The order of the levels of a sum of inverse powers

In the continuum in three dimensions, H = −∇² + V(r) (ħ = 1, mass ½), with V(r) = −4/r + 0.5/r^(3/2). A level's label starts with its number of radial nodes plus one. In what order do the lowest levels come, and how short a proof does each step have?

Bounds are rounded outwards (lower ones down, upper ones up), and each staircase's heights away from the curve that it bounds, sometimes with an extra margin. Gaps between levels come from the printed numbers.

At a fixed energy ε, w = √r times the radial function obeys w″ = Qw in the variable ln r, with Q = (ℓ + ½)² + r²(V − ε). By Sturm's theorem its zeros count the sector's levels below ε, and raising Q can only remove zeros. So a staircase above Q can prove that one level is below ε, and a staircase below Q that the next is above. The table lists consecutive levels from a validated integration, with the running number of states, not counting spin. It then gives the gap to the next level, between the middles of their intervals and relative to the lower one's binding energy, a separating ε, and the fewest steps found for the two staircases, with at most 60 each and round radii.

level | E between | states | gap | ε | steps
1s | −2.615 and −2.614 | 1 | 68% | −1.1 | 4 + 3
1p | −0.8246 and −0.8245 | 4 | 7.0% | – | none found
2s | −0.7669 and −0.7668 | 5 | 49% | −0.5 | 7 + 3
1d | −0.39231 and −0.39230 | 10 | 2.3% | – | none found
2p | −0.38335 and −0.38334 | 13 | 4.9% | – | none found
3s | −0.3645 and −0.3644 | 14 | 37% | −0.27 | 11 + 3
1f | −0.22798 and −0.22797 | 21 | 1.1% | – | none found
2d | −0.22540 and −0.22539 | 26 | 1.8% | – | none found
3p | −0.22138 and −0.22137 | 29 | – | – | –

On a step of height ±k², let a be k times its length in ln r. Then y = w′/w becomes k(y + k tanh a)/(k + y tanh a) for +k², and k(y − k tan a)/(k + y tan a) for −k². A finite first step starts w at y = k, and the last step adds a zero if it's entered with y < −k. A wall is an infinitely high step, which starts w at zero or ends the count. Each row gives the radius where a step ends, its height (proved in interval arithmetic), a, the new y and the zeros so far. The proof itself uses unrounded a and y.

For 1s < −1.1, Q = 0.25 + 0.5√r − 4r + 1.1r², and a staircase above Q must give at least one zero:
r | height | a | y | zeros
0.62 | 0.27 | – | 0.5196 | 0
2.8 | −1.41 | 1.790 | −6.074 | 0
4.9 | 8.17 | 1.600 | 3.589 | 1
∞ | wall | – | – | 1

For 1p > −1.1, Q = 2.25 + 0.5√r − 4r + 1.1r², and a staircase below Q must give no zeros:
r | height | a | y | zeros
0.7 | 0.407 | – | 0.6380 | 0
3.9 | −0.721 | 1.458 | −0.8994 | 0
∞ | 4.368 | – | k ≈ 2.090 | 0

For 2s < −0.5, Q = 0.25 + 0.5√r − 4r + 0.5r², and a staircase above Q must give at least two zeros:
r | height | a | y | zeros
0.34 | 0.27 | – | 0.5196 | 0
0.71 | −0.76 | 0.6419 | −0.09135 | 0
2.55 | −1.91 | 1.767 | 5.149 | 1
5.2 | −5.88 | 1.728 | −1.649 | 1
6.9 | −2.23 | 0.4224 | −4.607 | 1
10.5 | 15 | 1.626 | 10.13 | 2
∞ | wall | – | – | 2

For 1d > −0.5, Q = 6.25 + 0.5√r − 4r + 0.5r², and a staircase below Q must give no zeros:
r | height | a | y | zeros
1.95 | 1.049 | – | 1.024 | 0
7.7 | −0.758 | 1.196 | −0.2977 | 0
∞ | 6.482 | – | k ≈ 2.546 | 0

For 3s < −0.27, Q = 0.25 + 0.5√r − 4r + 0.27r², and a staircase above Q must give at least three zeros:
r | height | a | y | zeros
0.17 | 0.3 | – | 0.5477 | 0
0.32 | −0.2 | 0.2829 | 0.3081 | 0
0.5 | −0.7 | 0.3734 | −0.01723 | 0
0.74 | −1.3 | 0.4470 | −0.5679 | 0
2.1 | −2.1 | 1.512 | 4.459 | 1
2.9 | −6.2 | 0.8037 | 0.6566 | 1
4 | −8.2 | 0.9209 | −2.390 | 1
10.5 | −10.3 | 3.097 | −2.176 | 2
13.5 | −2.7 | 0.4130 | −6.897 | 2
20 | 30.5 | 2.171 | 6.996 | 3
∞ | wall | – | – | 3

For 1f > −0.27, Q = 12.25 + 0.5√r − 4r + 0.27r², and a staircase below Q must give no zeros:
r | height | a | y | zeros
4.1 | 1.4 | – | 1.183 | 0
12 | −1.22 | 1.186 | −0.4238 | 0
∞ | 4.86 | – | k ≈ 2.205 | 0